Bounds on the spin states of a tetrahedron of two-orbital ions with nine electrons

The cluster has eight orbitals and nine electrons, with model parameters in eV:
- ions A, C and D: orbitals a and b at ε = 0, with b raised by 0.5; U = 5, J = 0.8
- ion B: orbitals a and b at ε = 0, with b raised by 0.5; U = 5, J = 0.8
Each atom has Σ εᵢnᵢ + U Σ nᵢ↑nᵢ↓, plus Kanamori's (U − 5J/2)nᵢnⱼ − 2J Sᵢ·Sⱼ + J(c†ᵢ↑c†ᵢ↓cⱼ↓cⱼ↑ + h.c.) for each pair of its orbitals. The hopping −t Σσ (c†ᵢσ cⱼσ + h.c.) has t = 0.4 for A(a)–B(a), B(a)–C(a), C(a)–D(a), A(a)–D(a), A(a)–C(a) and B(a)–D(a); t = 0.2 for A(b)–B(b), B(b)–C(b), C(b)–D(b), A(b)–D(b), A(b)–C(b) and B(b)–D(b).

E(S) is this finite model's lowest energy with total spin S, measured from 20.8 eV, the rounded minimum without hopping. Which spin is lowest, and how much of the Hilbert space does a proof need?

Bounds are rounded outwards (lower ones down, upper ones up, after a tiny safety margin that can shift even round values). Unless stated otherwise, differences and percentages come from the printed numbers, and those marked ≤ are rounded up.

Write n(s) for an atom with n electrons and spin s. The atomic multiplets used below are
- A, C and D: 1(1/2) at 0 and 0.5; 2(1) at 3.1; 2(0) at 4.557, 4.7 and 6.443; 3(1/2) at 11.5 and 12; 4(0) at 23
- B: 2(1) at 3.1; 3(1/2) at 11.5

Sort the states of spin S into classes by the multiplet on each atom, merging classes that differ by a symmetry of the bond pattern. If a state's parts have lengths xₖ, then ⟨H⟩ ≥ Σ fₖxₖ² − 2Σ τₖₗxₖxₗ, where fₖ is class k's atomic energy and τₖₗ, for l < k, is the norm of the hopping between two classes. So this comparison matrix's lowest eigenvalue bounds E(S) from below. H also conserves the parity of the electron count in each of {A(a), B(a), C(a), D(a)} and {A(b), B(b), C(b), D(b)}, so each parity sector can have its own matrix, and E(S) is at least the least of their bounds. Numerically a lowest state lies in (odd, even) for S = 1/2 and 7/2. There the matrix has 52 classes for S = 1/2 and one class for S = 7/2, of which the table lists the main ones. Hopping within a class lowers f by the amount shown.

class | A B C D | f | τ to earlier rows, S = 1/2 | τ to earlier rows, S = 7/2 | x² at the bound, S = 7/2 | true weight
1 | 3(1/2) 2(1) 2(1) 2(1) | 0 | 0.600 within | 1.20 within | 1.000 | 1.000
2 | 3(1/2) 2(1) 2(1) 2(0) | 1.6 | 0.447 to 1, 0.600 within | no such state | – | –
3 | 3(1/2) 2(1) 2(1) 2(0) | 1.957 | 0.277 to 1, 0.124 to 2, 0.294 within | no such state | – | –
4 | 3(1/2) 2(1) 2(0) 2(0) | 2.914 | 0.388 to 3, 0.428 within | no such state | – | –
5 | 3(1/2) 2(1) 2(0) 2(0) | 3.2 | 0.566 to 2, 0.512 within | no such state | – | –
6 | 3(1/2) 2(1) 2(0) 2(0) | 3.557 | 0.247 to 2, 0.200 to 3, 0.194 to 4, 0.175 to 5, 0.251 within | no such state | – | –
7 | 3(1/2) 2(1) 2(1) 2(0) | 3.843 | 0.153 to 1, 0.0686 to 2, 0.170 to 3, 0.506 within | no such state | – | –
8 | 3(1/2) 2(1) 2(0) 2(0) | 4.8 | 0.495 to 3, 0.120 to 4, 0.247 to 6, 0.274 to 7, 0.340 within | no such state | – | –
9 | 3(1/2) 3(1/2) 2(1) 1(1/2) | 11.5 + 11.5 + 3.1 + 0.5 − 20.8 = 5.8 | 1.20 to 1, 0.931 to 2, 0.190 to 4, 0.447 to 5, 0.346 to 8, 0.712 within | no such state | – | –
10 | 3(1/2) 3(1/2) 2(1) 1(1/2) | 12 + 11.5 + 3.1 − 20.8 = 5.8 | 0.490 to 1, 0.400 to 2, 0.742 to 3, 0.339 to 4, 0.200 to 5, 0.525 to 6, 0.411 to 7, 0.566 to 8, 0.542 within | no such state | – | –
11 | 3(1/2) 3(1/2) 2(0) 1(1/2) | 11.5 + 11.5 + 4.7 + 0.5 − 20.8 = 7.4 | 0.900 to 2, 0.775 to 5, 0.872 to 9, 0.512 within | no such state | – | –
12 | 3(1/2) 3(1/2) 2(0) 1(1/2) | 12 + 11.5 + 4.7 − 20.8 = 7.4 | 0.346 to 2, 0.346 to 5, 0.525 to 6, 0.587 to 10, 0.351 within | no such state | – | –
13 | 3(1/2) 3(1/2) 2(0) 1(1/2) | 7.757 | 0.693 to 3, 0.363 to 4, 0.566 to 6, 0.525 to 8, 0.303 to 9, 0.428 to 10, 0.175 to 11, 0.247 to 12, 0.268 within | no such state | – | –
14 | 4(0) 2(1) 2(1) 1(1/2) | 8.4 | 0.316 to 1, 0.141 to 2, 0.350 to 3, 0.194 to 7, 0.849 to 10, 0.300 within | no such state | – | –

With their entries unrounded, the whole matrices' lowest eigenvalues are at least −1.3752 and −1.2001. Next, keep all states below a cut in f. Alone they give an upper bound. Keeping their coupling to the rest, whose own block is replaced by floors from its comparison matrix, gives a lower bound. For S = 7/2 the cuts keep 8, 8, 8, 8 and 8 of 8 states. The last row is a verified diagonalization, and the others took 60 s in all.

method | E(1/2) | E(3/2) | E(5/2) | E(7/2)
classes by charge alone | ≥ −1.351 | ≥ −1.518 | ≥ −1.456 | ≥ −1.201
classes by multiplet | ≥ −1.376 | ≥ −1.541 | ≥ −1.504 | ≥ −1.201
classes by multiplet and parity | ≥ −1.376 | ≥ −1.541 | ≥ −1.504 | ≥ −1.201
cut at 1 eV | [−1.376, −0.599] | [−1.519, −0.799] | [−1.304, −0.999] | [−1.201, −1.199]
cut at 3 eV | [−1.105, −0.733] | [−1.177, −0.917] | [−1.120, −1.059] | [−1.201, −1.199]
cut at 6 eV | [−0.872, −0.831] | [−1.025, −0.989] | [−1.114, −1.102] | [−1.201, −1.199]
cut at 10 eV | [−0.852, −0.849] | [−1.010, −1.008] | [−1.113, −1.112] | [−1.201, −1.199]
cut at 16 eV | [−0.852, −0.851] | [−1.010, −1.008] | [−1.113, −1.112] | [−1.201, −1.199]
all states | [−0.8514, −0.8513] | [−1.0091, −1.0090] | [−1.1130, −1.1129] | [−1.2001, −1.1999]

For S = 7/2 the multiplet bound in the sector shown is tight to 10⁻⁶ eV before rounding. Finer classes needn't help: for S = 1/2, 3/2 and 5/2, splitting the charge classes by multiplet lowers the bound. The ground state is an octet, and the sextet is 86.9 to 87.2 meV higher. Given its upper bound, the rows down to the cut at 3 eV already exclude the other spins shown. Comparing the bounds by multiplet and parity with each other would wrongly favour S = 3/2.

With every hopping scaled, the bound by multiplet and parity and a numerical eigenvector give these brackets.

factor | E(1/2) | E(3/2) | E(5/2) | E(7/2) | width/|E(7/2)|
0.25 | [−0.183, −0.167] | [−0.233, −0.214] | [−0.279, −0.257] | [−0.30001, −0.29999] | ≤0.01%
0.5 | [−0.447, −0.367] | [−0.545, −0.456] | [−0.622, −0.530] | [−0.60001, −0.59999] | ≤0.01%
1.5 | [−3.092, −1.424] | [−3.144, −1.637] | [−2.591, −1.741] | [−1.80001, −1.79999] | ≤0.01%
2 | [−5.407, −2.067] | [−5.178, −2.325] | [−3.805, −2.411] | [−2.40001, −2.39999] | ≤0.01%